Bounds on the lowest ²Σ⁺, ⁴Σ⁺ and ⁴Π levels of BeHe³⁺ at R = 3 bohr

Three electrons move in the continuum around fixed nuclei: Be and He are a distance R apart, where R = 3. In atomic units Ĥ = h₁ + h₂ + h₃ + 1/r₁₂ + 1/r₁₃ + 1/r₂₃, with h = −∇²/2 − 4/r_Be − 2/r_He. Energies omit the nuclear repulsion, 8/3 ≈ 2.667. The point group is C∞v, of whose rotations about the z axis only multiples of 45° are used to sort the states. In each of the sectors ²Σ⁺ (totally symmetric), ⁴Σ⁺ and ⁴Π (transforming like x), the levels are E₀ ≤ E₁ ≤ …, with each multiplet counted once. Enclose E₀.

Bounds are rounded outwards (lower ones and ρ down, upper ones up). Percentage gaps come from the printed numbers.

The simplest bound unites the centres. With the hydrogen-like g_A = −∇²/2 − 6/r_A, h = (2/3)g_Be + (1/3)g_He, so dropping the repulsion and filling each g's shells gives at least −40.5 for doublets (1s² 2s) and −27 for quartets (1s 2s 2p). The states of h below −1.18 are counted by the eigenvalues above 1 of its Birman–Schwinger kernel. Expanding that in 1300 Sturmians, with a bound on the rest, shows that eigenvalue number 19 is at most 0.946, so there are only 18: 8×σ + 4×π + δ. Gaussian orbitals |i⟩ approximate those, and 4×π + 8×σ + δ more allow for correlation. Bounds on their residuals prove h ≥ Σ eᵢ|i⟩⟨i| − 1.18(1 − P), where P projects on all 36. These are the main ones used below, with their radius about the centre of charge, their mean inverse distance from each kind of centre (which shows where they sit) and their e:

orbital | √⟨r²⟩ | ⟨1/r_Be⟩ | ⟨1/r_He⟩ | e
1σ | 1.09 | 4.00 | 0.33 | −8.668
2σ | 2.00 | 0.39 | 1.84 | −3.384
3σ | 1.40 | 0.94 | 0.66 | −2.793
1π | 1.62 | 1.00 | 0.33 | −2.653
4σ | 2.1 | 1.02 | 0.27 | −2.531
2π | 2.3 | 0.44 | 0.55 | −1.762
5σ | 2.2 | 0.58 | 0.68 | −1.541
1δ | 2.6 | 0.47 | 0.31 | −1.469

Without repulsion a configuration has its bare energy, the sum of its e. Bazley's projection restores part of the repulsion: by Cauchy–Schwarz, 1/r₁₂ is at least the operator that is (Q r₁₂ Q)⁻¹ on a set Q of orbital pairs and 0 elsewhere. With the three projected repulsions kept together, a state with an electron outside P is only known to lie above the other two electrons' bound plus that electron's −1.18. That is a ceiling on the bounds, at −15.138 − 1.18 = −16.318 for doublets and −11.690 − 1.18 = −12.870 for quartets. With all pairs in Q, the sectors with the lowest bounds are:

sector | lowest configuration | bare | configurations | E₀ ≥
²Σ⁺ | (1σ)² 2σ | −8.668 − 8.668 − 3.384 = −20.720 | 2576 | −17.813
²Π | (1σ)² 1π | −8.668 − 8.668 − 2.653 = −19.989 | 3136 | −16.349
²Δ | (1σ)² 1δ | −8.668 − 8.668 − 1.469 = −18.805 | 1802 | ceiling
⁴Σ⁺ | 1σ 2σ 3σ | −8.668 − 3.384 − 2.793 = −14.845 | 1080 | −13.317
⁴Π | 1σ 2σ 1π | −8.668 − 3.384 − 2.653 = −14.705 | 1472 | −13.185
⁴Σ⁻ | 1σ (1π)² | −8.668 − 2.653 − 2.653 = −13.974 | 680 | ceiling
⁴Δ | 1σ 2σ 1δ | −8.668 − 3.384 − 1.469 = −13.521 | 818 | ceiling

The next bare energies in ²Σ⁺ are (1σ)² 3σ at −20.129, (1σ)² 4σ at −19.867 and (1σ)² 5σ at −18.877. The next bare energies in ⁴Σ⁺ are 1σ 2σ 4σ at −14.583, 1σ 3σ 4σ at −13.992 and 1σ 2σ 5σ at −13.593. The next bare energies in ⁴Π are 1σ 3σ 1π at −14.114, 1σ 1π 4σ at −13.852 and 1σ 2σ 2π at −13.814. With Q limited to pairs of the lowest orbitals (27 s in all), the ceiling and the first two levels' bounds are:

orbitals | ²Σ⁺ ceiling | E₀ ≥ | E₁ ≥ | ⁴Σ⁺ ceiling | E₀ ≥ | E₁ ≥ | ⁴Π ceiling | E₀ ≥ | E₁ ≥
2 | −16.687 | −18.301 | −18.193 | −12.883 | −14.497 | −14.235 | −12.883 | −14.357 | −14.116
3 | −16.665 | −18.171 | −18.017 | −12.877 | −14.229 | −13.414 | −12.877 | −14.351 | −13.854
5 | −16.661 | −18.167 | −18.013 | −12.877 | −14.229 | −13.414 | −12.877 | −13.460 | −13.279
8 | −16.632 | −18.139 | −16.994 | −12.876 | −13.422 | −13.245 | −12.876 | −13.258 | −13.053
12 | −16.624 | −18.125 | −16.897 | −12.874 | −13.381 | −13.228 | −12.874 | −13.252 | −13.051
18 | −16.613 | −18.114 | −16.882 | −12.873 | −13.374 | −13.214 | −12.873 | −13.239 | ceiling
27 | −16.558 | −18.056 | −16.813 | −12.871 | −13.344 | −13.186 | −12.871 | −13.210 | ceiling
36 | −16.318 | −17.813 | −16.545 | −12.870 | −13.317 | −13.159 | −12.870 | −13.185 | ceiling

For a normalized ψ of K symmetrized correlated Gaussians, λ = ⟨Ĥ⟩ is an upper bound and r = (Ĥ − λ)ψ is the residual. If λ < ρ ≤ E₁, then (Ĥ − E₀)(Ĥ − ρ) ≥ 0, which gives Temple's E₀ ≥ λ − ‖r‖²/(ρ − λ). Even with half its kinetic energy, h is certified to stay above −18.5. So with T the electrons' kinetic energy and any s > 0, Ĥ + c ≥ (T + s)/2 for c = 55.5 + s/2. Dividing the product by Ĥ + c discounts the residual's short wavelengths, and gives the weighted bound E₀ ≥ λ − μ(ρ + c)/(ρ − λ) for a certified μ ≥ 2⟨r|(T + s)⁻¹|r⟩. Both norms are rounded up far enough to cover the rounding of λ.

²Σ⁺ has ρ = −16.545, s = 20 and c = 65.5:

K | λ | ‖r‖² | μ | Temple's bound | weighted bound | seconds
4 | −17.434 | 87.7 | 0.345 | −116.1 | −36.433 | 0.3
8 | −17.596 | 65.7 | 0.122 | −80.2 | −23.279 | 0.6
16 | −17.648 | 35.7 | 0.0299 | −50.1 | −18.976 | 1.2
32 | −17.660 | 17.8 | 0.00552 | −33.7 | −17.903 | 3.4
64 | −17.6631 | 7.87 | 0.000887 | −24.71 | −17.7020 | 11
128 | −17.66355 | 3.55 | 0.000130 | −20.84 | −17.66924 | 36
256 | −17.663602 | 2.30 | 2.06×10⁻⁵ | −19.72 | −17.664504 | 140

In the last row ρ − λ = 1.118602, so the weighted bound subtracts 2.06×10⁻⁵·48.955/1.118602 ≤ 0.000902.

⁴Σ⁺ has ρ = −13.159, s = 20 and c = 65.5:

K | λ | ‖r‖² | μ | Temple's bound | weighted bound | seconds
4 | −13.130 | 59.3 | 0.219 | no bound | no bound | 0.3
8 | −13.241 | 40.7 | 0.0721 | −509.6 | −59.263 | 0.6
16 | −13.279 | 28.1 | 0.0305 | −247.5 | −26.583 | 1.3
32 | −13.297 | 17.0 | 0.0131 | −136.5 | −18.266 | 3.3
64 | −13.304 | 9.52 | 0.00333 | −79.0 | −14.507 | 9.3
128 | −13.306 | 4.97 | 0.000727 | −47.2 | −13.565 | 32
256 | −13.3067 | 2.77 | 0.000135 | −32.1 | −13.3546 | 130

In the last row ρ − λ = 0.1477, so the weighted bound subtracts 0.000135·52.341/0.1477 ≤ 0.0479.

⁴Π has ρ = −12.87, s = 20 and c = 65.5 (its Gaussians also reach ⁴Φ, which Bazley's bound puts above −12.870):

K | λ | ‖r‖² | μ | Temple's bound | weighted bound | seconds
4 | −12.911 | 55.6 | 0.236 | −1369.1 | −315.855 | 0.5
8 | −13.084 | 39.9 | 0.0998 | −199.6 | −37.629 | 1.1
16 | −13.148 | 24.2 | 0.0325 | −100.2 | −19.301 | 2.7
32 | −13.167 | 15.3 | 0.0104 | −64.7 | −15.010 | 7.0
64 | −13.172 | 8.14 | 0.00254 | −40.2 | −13.615 | 21
128 | −13.173 | 5.63 | 0.000646 | −31.8 | −13.286 | 61
256 | −13.1735 | 2.16 | 0.000193 | −20.30 | −13.2070 | 200

In the last row ρ − λ = 0.3035, so the weighted bound subtracts 0.000193·52.63/0.3035 ≤ 0.0335.

Here are the lower bounds together. In brackets is each one's gap to the best upper bound, relative to the ionization energy (the ion's ground energy, from a separate trial function, less this level's upper bound: −14.990 + 17.663 = 2.673 for ²Σ⁺) and the mean electron repulsion (1.425 for ⁴Σ⁺, 1.421 for ⁴Π).

method | ²Σ⁺ | ⁴Σ⁺ | ⁴Π
united centres | −40.5 (854%) | −27 (961%) | −27 (973%)
bare | −20.720 (114%) | −14.845 (108%) | −14.705 (108%)
Bazley, 36 orbitals | −17.813 (5.6%) | −13.317 (0.72%) | −13.185 (0.81%)
Temple | −19.72 (77%) | −32.1 (1319%) | −20.30 (502%)
weighted | −17.664504 (0.034%) | −13.3546 (3.4%) | −13.2070 (2.4%)
E₀ ∈ | [−17.664504, −17.663602] | [−13.317, −13.3067] | [−13.185, −13.1735]

⁴Σ⁺ − ²Σ⁺ is in [4.346602, 4.357804], and the first row whose bound on ⁴Σ⁺ proves that order is "bare". ⁴Π − ²Σ⁺ is in [4.478602, 4.491004], and the first row whose bound on ⁴Π proves that order is "bare". Adding at least 2.666 for the centres puts ²Σ⁺ above −14.999, at least 0.598 above separated ground-state Be²⁺ + He⁺ (at most −(4 − 5/16)² − 2 ≤ −15.597, by a screened 1s² trial function). The lowest doublet is ²Σ⁺, as the same methods give ²Π ≥ −16.349 and at least −16.318 in every other sector. The lowest quartet is ⁴Σ⁺, as the same methods give ⁴Π ≥ −13.185 and at least −12.870 in every other sector. The last trial functions have these means, which are not bounds (Σ runs over the electrons or their pairs, and equivalent centres are averaged):

state | kinetic energy | r₁₂ | Σ1/rᵢⱼ | Σ1/r_Be | Σ1/r_He
²Σ⁺ | 15.637 | 2.23 | 2.876 | 7.718 | 2.652
⁴Σ⁺ | 11.497 | 2.54 | 1.425 | 5.168 | 2.778
⁴Π | 11.152 | 2.65 | 1.421 | 5.121 | 2.630